Ground-state bootstrap of a Kerr oscillator with one-, two- and four-photon driving

A bosonic mode a has, with no cut-off on the number of quanta,
  H = a†²a² − 3a†a − 2(a† + a) − 0.25(a†² + a²) − 0.25(a†⁴ + a⁴).
Bound its lowest eigenvalue E₀ on both sides.

Bounds, including derived ones, are rounded outwards (lower ones down, upper ones up). Widths and growth factors come from the printed numbers, and keep two significant digits.

Means are taken in a ground state, averaged over complex conjugation, so they are real. The equation of motion is
  [a, H] = −a†³ + 2a†a² − 0.5a† − 3a − 2
For y(m, n) = ⟨a†ᵐaⁿ⟩, stationarity is the recursion
  n y(m + 3, n − 1) + 2(m − n) y(m + 1, n + 1) − m y(m − 1, n + 3) + 1.5n(n − 1) y(m + 2, n − 2) + 0.5n y(m + 1, n − 1) + (m − n)(m + n − 4) y(m, n) − 0.5m y(m − 1, n + 1) − 1.5m(m − 1) y(m − 2, n + 2) + 2n y(m, n − 1) − 2m y(m − 1, n) + n(n − 2)(n − 1) y(m + 1, n − 3) + 0.25n(n − 1) y(m, n − 2) − 0.25m(m − 1) y(m − 2, n) − m(m − 2)(m − 1) y(m − 3, n + 1) + 0.25n(n − 3)(n − 2)(n − 1) y(m, n − 4) − 0.25m(m − 3)(m − 2)(m − 1) y(m − 4, n) = 0
Some of its first cases, as ⟨[O, H]⟩ = 0, are
  O = a: −⟨a³⟩ + 2⟨a†a²⟩ − 3.5⟨a⟩ − 2 = 0
  O = a²: 2⟨a†a³⟩ − 7⟨a²⟩ − ⟨a†a⟩ − 4⟨a⟩ − 0.5 = 0
  O = a†a²: ⟨a⁵⟩ − 2⟨a†a⁴⟩ + 2⟨a†²a³⟩ − 2.5⟨a³⟩ − 2⟨a†a²⟩ + 2⟨a²⟩ − 4⟨a†a⟩ − 0.5⟨a⟩ = 0
  O = a³: 6⟨a†a⁴⟩ − 3⟨a†²a³⟩ − 3⟨a³⟩ − 10.5⟨a†a²⟩ − 6⟨a²⟩ − 7.5⟨a⟩ = 0
No operator lowers the ground energy, so ⟨O†[H, O]⟩ ≥ 0:
  O = a: ⟨a⁴⟩ − 2⟨a†²a²⟩ + 0.5⟨a²⟩ + 3⟨a†a⟩ + 2⟨a⟩ ≥ 0
  O = a†: −⟨a⁴⟩ + 2⟨a†²a²⟩ − 0.5⟨a²⟩ + ⟨a†a⟩ − 2⟨a⟩ − 3 ≥ 0
  O = a†a: 4⟨a⁴⟩ + ⟨a²⟩ + 2⟨a⟩ ≥ 0
  O = a²: 2⟨a†a⁵⟩ − 4⟨a†³a³⟩ + 3⟨a⁴⟩ + ⟨a†a³⟩ + 4⟨a†²a²⟩ + 4⟨a†a²⟩ + 0.5⟨a²⟩ ≥ 0
  O = a†²: −2⟨a†a⁵⟩ + 4⟨a†³a³⟩ − 7⟨a⁴⟩ − ⟨a†a³⟩ + 20⟨a†²a²⟩ − 4⟨a†a²⟩ − 2.5⟨a²⟩ + 8⟨a†a⟩ − 8⟨a⟩ − 8 ≥ 0

For a short certificate, H equals −15 + v†Gv, where the positive pivots of G's Gaussian elimination show that it is a sum of squares:
  v = (a², a†a, a†², a, a†, 1), G = [0.306, 0.332, −0.25, −0.0938, 0.03112, −1.603; 0.332, 0.4468, −0.332, 0.0506, 0.1535, −2.454; −0.25, −0.332, 0.2472, −0.03112, −0.1103, 1.813; −0.0938, 0.0506, −0.03112, 0.3007, 0.204, −0.7744; 0.03112, 0.1535, −0.1103, 0.204, 0.1717, −1.1585; −1.603, −2.454, 1.813, −0.7744, −1.1585, 14.3339], pivots ≈ 0.31, 0.087, 3.2×10⁻⁴, 0.0016, 4.4×10⁻⁴, 0.017
So E₀ ≥ −15.

By themselves, squares O†O with O above degree 2 add nothing, since their leading terms can't cancel. They count in the rows that impose both ⟨O†O⟩ ≥ 0 and ⟨O†[H, O]⟩ ≥ 0. The table has the least and greatest ⟨H⟩ that the constraints allow, for all O up to a degree, from exactly checked semidefinite duals. The width between them is relative to 0.767, the best upper bound's gain over the best coherent state, whose energy is about −14.112.

constraints | free moments | lower | upper | width | seconds
squares only | 8 | −14.978 | none | — | 0.01
both, degree 2 | 9 | −14.978 | 0.584 | 20 | 0.03
both, degree 3 | 12 | −14.8855 | 0.332 | 20 | 0.06
both, degree 4 | 15 | −14.87879 | −5.133 | 13 | 0.09
both, degree 5 | 18 | −14.878584124 | −14.8766 | 0.0026 | 0.2
both, degree 6 | 21 | −14.878584081 | −14.878584059 | 2.9×10⁻⁸ | 0.6

A trial state with 70 oscillator states gives E₀ ≤ −14.878584080. With constraints left out at degree 5, each bound's distance from the opposite end of the best interval, [−14.878584081, −14.878584080], grows by the factor in brackets:

restriction | lower | upper
O above degree 2 only annihilates | −14.930 (×1.2×10⁶) | 0.505 (×7800)
O above degree 2 has at most one creation operator | −14.924 (×1.0×10⁶) | 0.481 (×7700)
⟨O†[H, O]⟩ ≥ 0 only to degree 4, stationarity kept | −14.87858425 (×3.9) | −14.770 (×55)
⟨O†O⟩ only to degree 4 | −14.8785853 (×28) | −14.457 (×210)

With ⟨H⟩ at most the trial state's energy, the constraints bound other means, beside uncertified values.

mean of | certified at degree 5 | an optimum with squares only
a†a | [4.52725, 4.52726] | 4.68
a†²a² | [21.99619, 21.99620] | 20.86
a† + a | [4.22702, 4.22703] | 3.53
a†² + a² | [9.13403, 9.13404] | 5.63

The best coherent state, rounded to a = 2.1, gives E₀ ≤ −14.110. The ratio ⟨a†²a²⟩/⟨a†a⟩² is in [1.0731, 1.0732], so the quanta are bunched. The variance of i(a† − a) is in [0.9204, 0.9205], below the vacuum's 1.